Raising a 2-RDM bound without knowing the answer: 8 electrons in 7 orbitals of triazene with its N3–H6 bond stretched to 2.45 Å

Triazene (H₃N₃, SMILES NN=N, with its heavy atoms numbered from the left), with its N3–H6 bond stretched from 1.04 to 2.45 Å. Bond lengths in Å: N2–N3 1.22. We keep 8 electrons in 7 localized RHF/cc-pVDZ orbitals, and freeze the other 16. Filled in the mean field: 1 = σ(N2–N3), 2 = sp(N3), 3 = π(N2–N3), 4 = σ(N3–H6). Empty: 5 = σ*(N3–H6), 6 = π*(N2–N3), 7 = σ*(N2–N3).

H = Σ h_pq E_pq + ½ Σ (pq|rs)(E_pq E_rs − δ_qr E_ps), where E_pq = a_p†a_q + b_p†b_q, and a and b annihilate up and down electrons. Our bounds are for this finite model, defined by these rounded integrals, with h_pq = h_qp, (pq|rs) = (qp|rs) = (rs|pq) and all others zero. Repulsion integrals under 12 were replaced by their mean field. All energies are in millihartree.
h11 = −4947, h22 = −4167, h33 = −3857, h44 = −2611, h55 = −3249, h66 = −3305, h77 = −3419, h12 = −180, h14 = 9, h15 = 13, h17 = 369, h24 = −48, h25 = −43, h27 = 102, h36 = 401, h45 = −890, h47 = 72, h57 = −71
(11|11) = 902, (11|22) = 500, (11|33) = 622, (11|44) = 320, (11|55) = 472, (11|66) = 581, (11|77) = 790, (22|22) = 779, (22|33) = 504, (22|44) = 352, (22|55) = 507, (22|66) = 466, (22|77) = 540, (33|33) = 557, (33|44) = 296, (33|55) = 422, (33|66) = 531, (33|77) = 595, (44|44) = 398, (44|55) = 393, (44|66) = 278, (44|77) = 318, (55|55) = 484, (55|66) = 400, (55|77) = 477, (66|66) = 553, (66|77) = 582, (77|77) = 761
(12|12) = 12, (13|13) = 73, (14|14) = 14, (15|15) = 21, (16|16) = 25, (17|17) = 183, (23|23) = 53, (24|24) = 33, (25|25) = 71, (26|26) = 54, (27|27) = 43, (35|35) = 14, (36|36) = 160, (37|37) = 34, (45|45) = 159, (47|47) = 12, (56|56) = 14, (57|57) = 30, (67|67) = 40
(11|15) = −13, (11|27) = −71, (11|45) = 164, (11|47) = −27, (11|57) = 23, (22|17) = −123, (22|24) = −12, (22|27) = 61, (22|36) = −165, (22|45) = 188, (22|57) = 36, (33|17) = −16, (33|27) = −34, (33|36) = −20, (33|45) = 139, (33|47) = −15, (33|57) = 21, (44|17) = −46, (44|24) = 16, (44|25) = 22, (44|36) = −51, (44|45) = −30, (55|12) = 14, (55|17) = −73, (55|36) = −75, (55|45) = 75, (55|57) = 15, (66|17) = 26, (66|27) = −32, (66|36) = 31, (66|45) = 124, (66|47) = −17, (66|57) = 16, (77|27) = −47, (77|45) = 165, (77|47) = −23, (77|57) = 25
(12|17) = −29, (12|36) = −22, (13|23) = 27, (13|26) = −32, (13|67) = 48, (14|15) = 15, (14|17) = −12, (14|24) = 12, (14|25) = 18, (14|57) = −17, (15|24) = 15, (15|25) = 21, (15|47) = −12, (15|57) = −19, (16|23) = −15, (16|37) = 28, (17|27) = −22, (17|36) = 131, (17|45) = −48, (23|26) = −52, (23|37) = −19, (23|67) = 15, (24|25) = 47, (24|57) = −15, (25|57) = −21, (26|67) = −20, (27|36) = −26, (36|45) = −46, (45|57) = 17, (47|57) = 14

We want a good lower bound on the energy E of the lowest singlet, and will compare with a trial state only at the end. The variational 2-RDM (two-electron reduced density matrix) lower bound, or bootstrap, is a semidefinite program. Its unknowns are the one- and two-body moments (expectation values), and it minimizes ⟨H⟩ under conditions that the true state meets. The moments that it finds, the minimizer, need not be those of any state. They can be taken real, and averaged over spin rotations and the changes of orbitals' signs that leave H unchanged. We start with the sum rules ⟨N⟩ = 8, ⟨E_pq N⟩ = 8⟨E_pq⟩ and ⟨S²⟩ = 0, and with ⟨O†O⟩ ≥ 0 for every O that removes two electrons (the P condition), adds two (Q) or moves one (G). At each step we try further conditions, going on to larger ones, up to a limit, if none gains much. We shortlist them by their results, and from that list keep the cheapest that gains at least three quarters as much as the best.

For orbital 1, say, α1 = a1†a1, β1 = b1†b1, α1′ = 1 − α1, n1 = E11, m1 = 2 − n1, S1 is its spin, and s1 and d1 project on single and double occupation. Numbers are computed in floating point unless they are called proved. Proved bounds are rounded outwards. Unproved energies and gains can be off by 1 in their last digit, as we round them so that they add up. Working uses the printed numbers, an expectation value given without working uses the unrounded moments, and a 0 may be a small number rounded.

Step 1. P, Q and G give −18667.235. We show a few of the moments, rounded, in units of 10⁻⁴.
moment | meaning | minimizer
n5 | electrons in σ*(N3–H6) | 2947
m4 | holes in σ(N3–H6) | 2858
n6 | electrons in π*(N2–N3) | 810
m4n5 | holes in σ(N3–H6) times electrons in σ*(N3–H6) | 5448
m3n6 | holes in π(N2–N3) times electrons in π*(N2–N3) | 1359
n5n6 | electrons in σ*(N3–H6) times electrons in π*(N2–N3) | 639
S4·S5 | spin correlation of σ(N3–H6) and σ*(N3–H6) | −164
S3·S6 | spin correlation of π(N2–N3) and π*(N2–N3) | −93
S1·S7 | spin correlation of σ(N2–N3) and σ*(N2–N3) | −51
E54² | a pair from σ(N3–H6) to σ*(N3–H6) | −6471
E63² | a pair from π(N2–N3) to π*(N2–N3) | −3194
E71E63 | electrons from σ(N2–N3) to σ*(N2–N3) and from π(N2–N3) to π*(N2–N3) | −1837

Erdahl's T1 condition is ⟨O†O + OO†⟩ ≥ 0 for any sum O of products of three annihilators. The three-body terms cancel. T2 is like T1, but for products of a creator followed by two annihilators. The negative eigenvalues of the whole T1 matrix, over spin orbitals, add up to −2111 in those units, with most weight on products of the orbitals 157 (10%), 345 (6%), 167 (6%) and 366 (5%). Those of T2 add up to −11882, led by 5†36 (4%), 6†45 (3%), 5†45 (3%) and 3†45 (3%).

To find the numbered tests, we scan thousands of simple inequalities at the minimizer, and pick a few that it breaks, favouring short ones with a large estimated gain.

(1) This tests the amplitude for moving two electrons from σ(N2–N3) and σ*(N3–H6) to σ(N3–H6) and σ*(N2–N3) with the T1 operators u = a1b5a7, v = a1a5b5 and w = a4a7b7, writing (u,v) for ⟨u†v + vu†⟩.
(u,u) = ⟨α1β5α7 + α1′β5′α7′⟩ = ⟨α1′ − α1′β5 − α1′α7 + β5α7⟩ = 106 − 69 − 101 + 49 = −15, which is already impossible
(v,v) = ⟨α1α5β5 + α1′α5′β5′⟩ = ⟨α1′ − α1′α5 − α1′β5 + α5β5⟩ = 106 − 69 − 69 + 1352 = 1320
(w,w) = ⟨α4α7β7 + α4′α7′β7′⟩ = ⟨α4′ − α4′α7 − α4′β7 + α7β7⟩ = 1429 − 30 − 29 + 71 = 1441
(u,v) = ⟨a7†a5α1′ − a7†a5β5⟩ = −7 − (−97) = 90
(u,w) = ⟨−a4†b7†b5a1⟩ = −129
(v,w) = 0
For O = 12u − v + w, (O,O) = 144(−15) + 1320 + 1441 − 24(90) + 24(−129) − 2(0) = −4655, which is impossible.

(2) The spin of π*(N2–N3) can couple to σ(N2–N3) only while that holds one electron, and S1·S6 is −¾ in a singlet and ¼ in a triplet. So S1·S6 ≤ ¼ s1.
⟨¼ s1 − S1·S6⟩ = ¼(91) − 38 = −15.25, which is impossible.

T2′ extends T2 by letting each of its two squares add its own single annihilators, on any of the same orbitals, to O. Braces limit O to some orbitals. Three sets in braces give the orbitals for each of O's three factors. Doublet or quartet limits O to that spin.
A condition's cost is its number of Lagrange multipliers: one for an equation or inequality, and r(r + 1)/2 for each spin block with r rows, which makes 3724 for P, Q and G. Its least eigenvalue is that of its matrix at the current minimizer, in the moments' units, with a row for each distinct product of operators. Its gain is the rise in the bound when we add it and solve again.
To search for good orbitals for a type of condition, we estimate the gains of many choices, solve with up to three of the most promising, and list the best. Other candidates may just take the orbitals of a numbered test. In all we solve with 16 conditions, and list 8.
condition | cost | least eigenvalue | gain
(1) with any coefficients | 6 | −32 | 0.174
T1 on {2,3,6} | 37 | −17 | 0.095
T1 on {1,4}{5,7}{5,7} | 39 | −40 | 0.216
T2 on {3,6} | 39 | −7.2 | 0.013
(2) for every choice of orbitals | 42 | – | 0.054
T2 on {1,2,3}†{1}{6,7} | 99 | −19 | 0.201
T2′ on {4,5}†{7}{1,7} | 108 | −21 | 0.083
quartet T2 on {1,3,5,7}†{1,6,7}{3,6,7} | 300 | −29 | 0.959
We keep quartet T2 on {1,3,5,7}†{1,6,7}{3,6,7}, and the bound rises to −18666.276.

Step 2. From here on we mostly pick moments that have changed a lot, or that a test below depends on.
moment | meaning | last minimizer | minimizer
d6 | π*(N2–N3) doubly occupied | 319 | 327
m1 | holes in σ(N2–N3) | 212 | 204
m4n6 | holes in σ(N3–H6) times electrons in π*(N2–N3) | 536 | 325
n5n6 | electrons in σ*(N3–H6) times electrons in π*(N2–N3) | 639 | 381
E62E73 | electrons from sp(N3) to π*(N2–N3) and from π(N2–N3) to σ*(N2–N3) | −419 | −565

The negative eigenvalues of T1 add up to −1480, led by 157 (10%), 455 (6%), 445 (6%) and 336 (5%). Those of T2 add up to −8934, led by 5†36 (4%), 5†45 (3%), 3†45 (3%) and 6†45 (3%).

(3) W = 3 S3·S6 − 5 S1·S6 vanishes unless π*(N2–N3) has an unpaired electron. If only orbital 3 has one too, W ≥ −9/4, and if only 1 has, W ≥ −5/4. If both have, W is −½ in the quartet and −3 or 4 in the doublets. So W ≥ −3 s6.
⟨3 s6 + 3 S3·S6 − 5 S1·S6⟩ = 3(147) + 3(−103) − 5(36) = −48, which is impossible.

(4) X = α5 + α7 − α1′ takes integer values, so X(X − 1) ≥ 0.
⟨½X(X − 1)⟩ = ⟨α1′ − α1′α5 − α1′α7 + α5α7⟩ = 102 − 58 − 94 + 39 = −11, which is impossible.

We can ask that a few orbitals have a positive reduced density matrix, with only the electron numbers and spins that the other orbitals can complete. Its higher moments are new unknowns, shared with any other condition on those orbitals. A density matrix has a row for each allowed state. Higher moments are chosen to make the least eigenvalue as large as possible, even where kept conditions share them.
We solve with 28 conditions, and list 12. From a long list like this one we also drop some at random, but never the best of all.
condition | cost | least eigenvalue | gain
(3) alone | 1 | – | 0.009
T1 on {2,3,6} | 37 | −13 | 0.068
T1 on {1,4}{5,7}{5,7} | 39 | −25 | 0.095
density matrix of {1,5,7} | 105 | −1.8 | 0.250
quartet T2 on {2,4,7}†{1,5,7}{2,5,7} | 171 | −23 | 0.322
(3) for every choice of orbitals | 210 | – | 0.009
T2 on {3,5,6} | 423 | −45 | 0.138
T2′ on {1,2,7} | 606 | −8.1 | 0.196
T2′ on {4,5,7}†{1,5,7}{1,5,7} | 675 | −32 | 0.335
T1 on {1,2,4,5,7} | 875 | −48 | 1.453
quartet T2 on {1,2,4,5,7} | 1275 | −40 | 1.906
T2′ on {3,5,6}†{3,4,5,6}{3,4,5,6} | 1767 | −60 | 0.396
We keep T1 on {1,2,4,5,7}, and the bound rises to −18664.823.

Step 3.
moment | meaning | last minimizer | minimizer
m1 | holes in σ(N2–N3) | 204 | 198
m4n6 | holes in σ(N3–H6) times electrons in π*(N2–N3) | 325 | 197
n5n6 | electrons in σ*(N3–H6) times electrons in π*(N2–N3) | 381 | 243
n6n7 | electrons in π*(N2–N3) times electrons in σ*(N2–N3) | 174 | 158
E73² | a pair from π(N2–N3) to σ*(N2–N3) | −405 | −565

The negative eigenvalues of T1 add up to −932, led by 455 (7%), 167 (7%), 336 (6%) and 456 (5%). Those of T2 add up to −6173, led by 5†36 (3%), 3†45 (3%), 5†45 (3%) and 6†36 (3%).

(5) This tests the spins and occupations of σ(N2–N3), π*(N2–N3) and σ*(N2–N3) with the T1 operators u = a1b6a7 and v = b1a6a7.
(u,u) = ⟨α1β6α7 + α1′β6′α7′⟩ = ⟨α1′ − α1′β6 − α1′α7 + β6α7⟩ = 99 − 53 − 89 + 52 = 9
(v,v) = ⟨β1α6α7 + β1′α6′α7′⟩ = ⟨β1′ − β1′α6 − β1′α7 + α6α7⟩ = 99 − 53 − 53 + 27 = 20
(u,v) = ⟨−a1†b6†b1a6⟩ = 24
For O = u − v, (O,O) = 9 + 20 − 2(24) = −19, which is impossible.

We solve with 18 conditions, and list 9.
condition | cost | least eigenvalue | gain
(5) alone | 1 | – | 0.032
T2 on {1,3,6} | 423 | −19 | 0.180
quartet T2 on {1,2,4}†{1,4,5,7}{2,4,5,7} | 465 | −12 | 0.294
density matrix of {1,2,5,7} | 902 | −0.51 | 0.794
quartet T2 on {1,2,4,5,7} | 1275 | −20 | 1.037
T2′ on {1,3,6}†{3,6}{1,2,4,7} | 2130 | −27 | 0.357
T1 on {1,2,3,5,6,7} | 2695 | −25 | 1.608
quartet T2 on {1,2,3,6}†{1,3,4,5,6,7}{2,3,4,5,6,7} | 3570 | −23 | 1.361
T2′ on {2,3,4}†{5,6,7}{1,2,3,4} | 4407 | −26 | 0.761
We keep T1 on {1,2,3,5,6,7}, and the bound rises to −18663.215.

Step 4.
moment | meaning | last minimizer | minimizer
m1m2 | holes in σ(N2–N3) times holes in sp(N3) | 91 | 42
m3n5 | holes in π(N2–N3) times electrons in σ*(N3–H6) | 248 | 198
S3·S5 | spin correlation of π(N2–N3) and σ*(N3–H6) | 4 | 15
E54 | an electron from σ(N3–H6) to σ*(N3–H6) | 1137 | 1126
E43E65 | electrons from π(N2–N3) to σ(N3–H6) and from σ*(N3–H6) to π*(N2–N3) | 241 | 346

The negative eigenvalues of T1 add up to −544, led by 345 (10%), 445 (8%), 456 (7%) and 366 (6%). Those of T2 add up to −3933, led by 5†45 (4%), 6†45 (3%), 3†45 (3%) and 4†45 (3%).

We solve with 12 conditions, and list 6.
condition | cost | least eigenvalue | gain
T1 on {2,3,4,5,6} | 875 | −36 | 0.134
density matrix of {2,4,5,7} | 902 | −0.46 | 0.580
quartet T2 on {1,2,3,4,5,6}†{1,4,5,6}{3,4,5,6} | 1830 | −42 | 0.336
quartet T2 on {1,2,4,5,6}†{1,3,4,5,6,7}{2,3,4,5,6,7} | 5565 | −39 | 1.346
T2 on {2,3,4,5,6}†{3,4,5}{4,5,6,7} | 6085 | −47 | 0.440
all of T1 | 6958 | −46 | 1.095
We keep quartet T2 on {1,2,4,5,6}†{1,3,4,5,6,7}{2,3,4,5,6,7}, and the bound rises to −18661.869.

Step 5.
moment | meaning | last minimizer | minimizer
m4n6 | holes in σ(N3–H6) times electrons in π*(N2–N3) | 224 | 158
S3·S4 | spin correlation of π(N2–N3) and σ(N3–H6) | −19 | −8
S3·S5 | spin correlation of π(N2–N3) and σ*(N3–H6) | 15 | 2
E54² | a pair from σ(N3–H6) to σ*(N3–H6) | −6450 | −6463
E63E45 | electrons from π(N2–N3) to π*(N2–N3) and from σ*(N3–H6) to σ(N3–H6) | −612 | −503

The negative eigenvalues of T1 add up to −182, led by 167 (11%), 445 (8%), 267 (7%) and 366 (7%). Those of T2 add up to −1419, led by 5†45 (4%), 3†25 (4%), 2†34 (4%) and 4†45 (3%).

We solve with 7 conditions, and list 4.
condition | cost | least eigenvalue | gain
T2 on {1,4,5,7} | 2380 | −5.1 | 0.018
T2 on {1,2,4,5,7}†{2,4,5}{1,2,4,5,7} | 6600 | −8.2 | 0.263
all of T1 | 6958 | −13 | 0.612
T2′ on {2,4,5,6,7}†{1,2,3,4,5,7}{1,2,3,4,5,7} | 21765 | −31 | 1.652
We keep T2′ on {2,4,5,6,7}†{1,2,3,4,5,7}{1,2,3,4,5,7}, and the bound rises to −18660.217.

Step 6.
moment | meaning | last minimizer | minimizer
n5n6 | electrons in σ*(N3–H6) times electrons in π*(N2–N3) | 168 | 119
n5n7 | electrons in σ*(N3–H6) times electrons in σ*(N2–N3) | 126 | 77
S4·S7 | spin correlation of σ(N3–H6) and σ*(N2–N3) | 7 | −1
E54 | an electron from σ(N3–H6) to σ*(N3–H6) | 1143 | 1137
E63E45 | electrons from π(N2–N3) to π*(N2–N3) and from σ*(N3–H6) to σ(N3–H6) | −503 | −467

The negative eigenvalues of T1 add up to −54, led by 167 (15%), 456 (11%), 336 (11%) and 445 (9%). Those of T2 add up to −566, led by 6†36 (5%), 3†45 (5%), 3†36 (5%) and 3†16 (3%).

condition | cost | least eigenvalue | gain
all of T1 | 6958 | −8.1 | 0.182
T2′ on {1,3,4,6,7}†{1,4,6,7}{3,4,6,7} | 9150 | −5.0 | 0.084
T2 on {1,2,3,4,5,6,7}†{1,2,6,7}{1,2,3,4,6,7} | 30051 | −7.5 | 0.255
We keep T2 on {1,2,3,4,5,6,7}†{1,2,6,7}{1,2,3,4,6,7}, and the bound rises to −18659.962.

We stop here, as the conditions' gains have become small next to their total so far.

How much is still missing? The bound has risen by 7.273, while the sum of T2's negative eigenvalues, in units of 10⁻⁴, has gone from −11882 to −343. But that sum can't see what T2 itself misses, so a small one doesn't mean a small gap. To know, we need an upper bound.
A configuration lists the number of electrons in each orbital. The upper bound comes from a trial state, here the lowest singlet eigenvector, at −18658.112. Its main configurations, with their weights rounded down, are 2222000 80.6%, 2220200 11.8%, 2202020 2.1%, 2221100 1.9%, 1212011 0.72%, 2121200 0.38%. So the gap was 9.123 and is now 1.850, with 80% of it closed.

These six additions cost 61251. Leaving out each addition in turn would lose 0.000, 0.000, 0.073, 0.081, 1.159 and 0.255. So T1 on {1,2,4,5,7}, for one, could now be dropped. For comparison, P, Q and G would leave 4.008 with all of T1 at a cost of 6958, or 0.367 with all of T2′ at a cost of 74781.

For the conditions that we kept, the Lagrange multipliers write H as a constant plus terms with nonnegative expectation values (a sum-of-squares certificate, too long to print). Rounding them and the trial state, checking in exact arithmetic and rounding the result outwards proves −18659.963 ≤ E ≤ −18658.111.
Evaluating the certificate in the trial state shows where the remaining gap is, rounded so as to add up: 0.022 in P, 0.187 in Q, 0.469 in G, 0.118 in T1 on {1,2,3,5,6,7}, 0.130 in quartet T2 on {1,2,4,5,6}†{1,3,4,5,6,7}{2,3,4,5,6,7}, 0.420 in T2′ on {2,4,5,6,7}†{1,2,3,4,5,7}{1,2,3,4,5,7} and 0.504 in T2 on {1,2,3,4,5,6,7}†{1,2,6,7}{1,2,3,4,6,7}. The other conditions have under 0.001 each.